Moment hierarchy for the spin-1/2 Heisenberg model on the frustrated bilayer square lattice, J = (1, 0.4, 1)

Spins 1/2 sit on the infinite frustrated bilayer square lattice. Its 2D cell has two sites (A1, A2), and A1(1,0) is A1 shifted by (1,0) cells. Each cell's nine bonds form three symmetry classes:
class 1, J₁ = 1: A1–A1(1,0), A1–A1(0,1), A2–A2(1,0), A2–A2(0,1) (in a layer, making separate nets)
class 2, J₂ = 0.4: A1–A2 (rungs, making dimers)
class 3, J₃ = 1: A1–A2(1,0), A1–A2(−1,0), A1–A2(0,1), A1–A2(0,−1) (diagonals between the layers, making separate nets)
H = Σ J Sᵢ·Sⱼ counts each bond once, with ħ = 1. Bound the ground-state energy per site, e.

Bounds and proved ranges are rounded outwards (lower ends down, upper ends up), and a tiny safety margin can shift even round values. Gaps and percentages come from the printed numbers.

Let c₁, c₂, c₃ be the means of ⟨S·S⟩ over each class. Then e = 2c₁ + 0.2 c₂ + 2c₃. Squares give a first bound. Their four-spin terms cancel by S×S = iS, and an unbonded pair is given its extreme S·S.
Let S be A1's spin, and L₁ the sum over A1(1,0), A1(−1,0), A1(0,1), A1(0,−1), L₂ the spin of A2 and L₃ the sum over A2(1,0), A2(−1,0), A2(0,1), A2(0,−1). For U = −1.5 S − 0.2 L₁ − 0.5 L₂ − 0.2 L₃ + iS×(0.4 L₁ + L₂ + 0.4 L₃) and V = 0.7 + S·(0.4 L₁ + L₂ + 0.4 L₃),
  0 ≤ U†·U + V² = 2.1775 + 2.04 S·L₁ + 3.9 S·L₂ + 2.04 S·L₃ + 0.16 L₁² + 0.8 L₁·L₂ + 0.32 L₁·L₃ + L₂² + 0.8 L₂·L₃ + 0.16 L₃².
On average S·L₁ = 4c₁, S·L₂ = c₂, S·L₃ = 4c₃, L₁² ≤ 6, L₁·L₂ = 4c₃, L₁·L₃ ≤ 3 + 4c₂, L₂² = 0.75, L₂·L₃ = 4c₁ and L₃² ≤ 6, so 11.36 c₁ + 5.18 c₂ + 11.36 c₃ ≥ −5.8075.
Multiplying by 0.1761 gives e ≥ −1.02271 + R, with the remainder R = −0.0005 c₁ − 0.7122 c₂ − 0.0005 c₃ (rounded away from zero). Since c₁ ≤ 1/4, c₂ ≤ 1/4 and c₃ ≤ 1/4, R ≥ −0.1783. So e ≥ −1.2011.

Any state bounds e from above. These repeat a unit along the given cell vectors, perhaps with commuting or disjoint gates on top, so that interval arithmetic can evaluate them on the infinite lattice.
optimized unit | repeated by | e ≤
four unentangled spins | (1,1) (1,−1) | −0.95 + 10⁻⁶
four spins with 18 commuting gates exp(−iθSᶻSᶻ), one a bond, in local axes | (1,1) (1,−1) | −1.0824
one 16-site cluster | (2,2) (2,−2) | −1.0441
one 16-site cluster joined by four 4-site gates | (2,2) (2,−2) | −1.0849

The matrix ⟨P†Q⟩ over any list of operators is positive semidefinite in every state. A ground state averaged over symmetries keeps its energy, so entries can be equated under translations and 16 point operations, and many vanish or coincide by spin symmetries and time reversal. Optimizing over the remaining entries, or moments, is a semidefinite program, whose dual certificate is verified in interval arithmetic. The list is centred on A1, with 1 included, and reach is the sum of an operator's sites' distances from the centre, in bonds. For example, with A1, A1(1,0), A2 as sites 0 to 2, the matrix's real part, summed over components, includes
P \ Q | S₀ | S₁ | S₂ | iS₀×S₁ | iS₀×S₂
S₀ | 3/4 | c₁ | c₂ | −c₁ | −c₂
S₁ | c₁ | 3/4 | c₃ | c₁ | 0
S₂ | c₂ | c₃ | 3/4 | 0 | c₂
iS₀×S₁ | −c₁ | c₁ | 0 | 3/8 − (1/2)c₁ | (1/2)c₃
iS₀×S₂ | −c₂ | 0 | c₂ | (1/2)c₃ | 3/8 − (1/2)c₂

rung | operators added (how many) | moments | e ≥ | relative gap to −1.0849 | uncertified c₁, c₂, c₃ | seconds
1 | Sᵢ to reach 1 (10) | 7 | −2.8501 | 163% | −0.75, 0.75, −0.75 | <0.1
2 | Sᵢ to reach 3 (50) | 31 | −2.8501 | 163% | −0.75, 0.75, −0.75 | <0.1
3 | Sᵢ·Sⱼ on bonds to reach 6 (169) | 258 | −1.4948 | 38% | −0.39, 0.25, −0.39 | 0.5
4 | Sᵢ×Sⱼ on bonds to reach 4 (77) | 430 | −1.1673 | 7.6% | −0.30, 0.25, −0.30 | 0.9
5 | rank-2 SᵢSⱼ on bonds to reach 4 (77) | 430 | −1.1672 | 7.6% | −0.30, 0.25, −0.30 | 1
6 | products of spins two steps apart to reach 2 (120) | 964 | −1.1465 | 5.7% | −0.30, 0.25, −0.30 | 3
7 | three-spin products to reach 2 (144) | 1074 | −1.1453 | 5.6% | −0.30, 0.25, −0.30 | 6
8 | Sᵢ to reach 6 (170); Sᵢ·Sⱼ on bonds to reach 8 (297); Sᵢ×Sⱼ on bonds to reach 6 (169); rank-2 SᵢSⱼ on bonds to reach 10 (461); products of spins two steps apart to reach 3 (168) | 5407 | −1.1334 | 4.5% | −0.30, 0.25, −0.30 | 130
Rank 2 is the symmetric traceless part of the tensor product, and pairs two steps apart get all three products. Three-spin products live on connected triples, as Sᵢ(Sⱼ·Sₖ) and Sᵢ·(Sⱼ×Sₖ). The levels of a four-arm star require 4c₁ ≥ −1.5, but rungs 1, 2 and 3 have −3.00, −3.00 and −1.56. Rung 4 has −1.20.

Starting from rung 7's −1.1453, each group of operators is either dropped or extended by one shell, and the extensions' gains were used to choose rung 8:
operators | e ≥ if dropped | next reach (how many) | moments | e ≥ if extended
Sᵢ | −1.1641 | 4 (82) | 1458 | −1.1399
Sᵢ·Sⱼ on bonds | −1.1463 | 7 (281) | 1380 | −1.1453
Sᵢ×Sⱼ on bonds | −1.1530 | 5 (157) | 1530 | −1.1398
rank-2 SᵢSⱼ on bonds | −1.1453 | 5 (157) | 1530 | −1.1453
products of spins two steps apart | −1.1553 | 3 (168) | 1095 | −1.1451
three-spin products | −1.1465 | not run | – | –
Dropping Sᵢ costs most, 0.0188 or 31% of that rung's gap. Adding Sᵢ·Sⱼ on bonds gained 1.3553 at first, but only 0.001 of that is lost by dropping them now.

Rung 8 raises the −1.2011 worked out above to −1.1334, with a separate certificate that isn't printed. So −1.1334 ≤ e ≤ −1.0849, which is 0.1349 to 0.1834 below the unentangled state's −0.95. Diagonalizing 20 sites with periods (3,−1) (1,3) gives an uncertified −1.1779, which the lower bound rules out for the infinite lattice. Minimizing and maximizing a mean under rung 7 and e ≤ −1.0849 bounds it too.
symmetry-averaged mean | rung 8, uncertified | best trial state | proved range
c₁ | −0.296 | −0.284 | −0.337 to −0.227
c₂ | 0.250 | 0.250 | ≥ 0.189
c₃ | −0.296 | −0.284 | −0.337 to −0.227
S·S on A1–A1(1,1) (2 steps) | 0.228 | not run | ≥ 0.172
S·S on A1–A2(1,1) (2 steps) | 0.228 | not run | ≥ 0.172
S·S on A1–A1(2,1) (3 steps) | −0.213 | not run | −0.299 to −0.103
S·S on A1–A2(2,1) (3 steps) | −0.213 | not run | not run
S·S on A1–A1(2,2) (4 steps) | 0.205 | not run | not run

At other values of J₂, rung 7 and a state with commuting gates, its repeating unit and angles chosen afresh for each row, give these bounds, beside the rung's uncertified means:
J₂ | e ≥ | e ≤ | relative gap | c₁ | c₂ | c₃ | S·S on A1–A1(1,1)
−0.2 | −1.2203 | −1.1574 | 5.4% | −0.30 | 0.25 | −0.30 | 0.23
0 | −1.1953 | −1.1324 | 5.6% | −0.30 | 0.25 | −0.30 | 0.23
0.2 | −1.1703 | −1.1074 | 5.7% | −0.30 | 0.25 | −0.30 | 0.23
0.6 | −1.1203 | −1.0574 | 5.9% | −0.30 | 0.25 | −0.30 | 0.23
0.8 | −1.0953 | −1.0324 | 6.1% | −0.30 | 0.25 | −0.30 | 0.23
1.2 | −1.0453 | −0.9824 | 6.4% | −0.30 | 0.25 | −0.30 | 0.23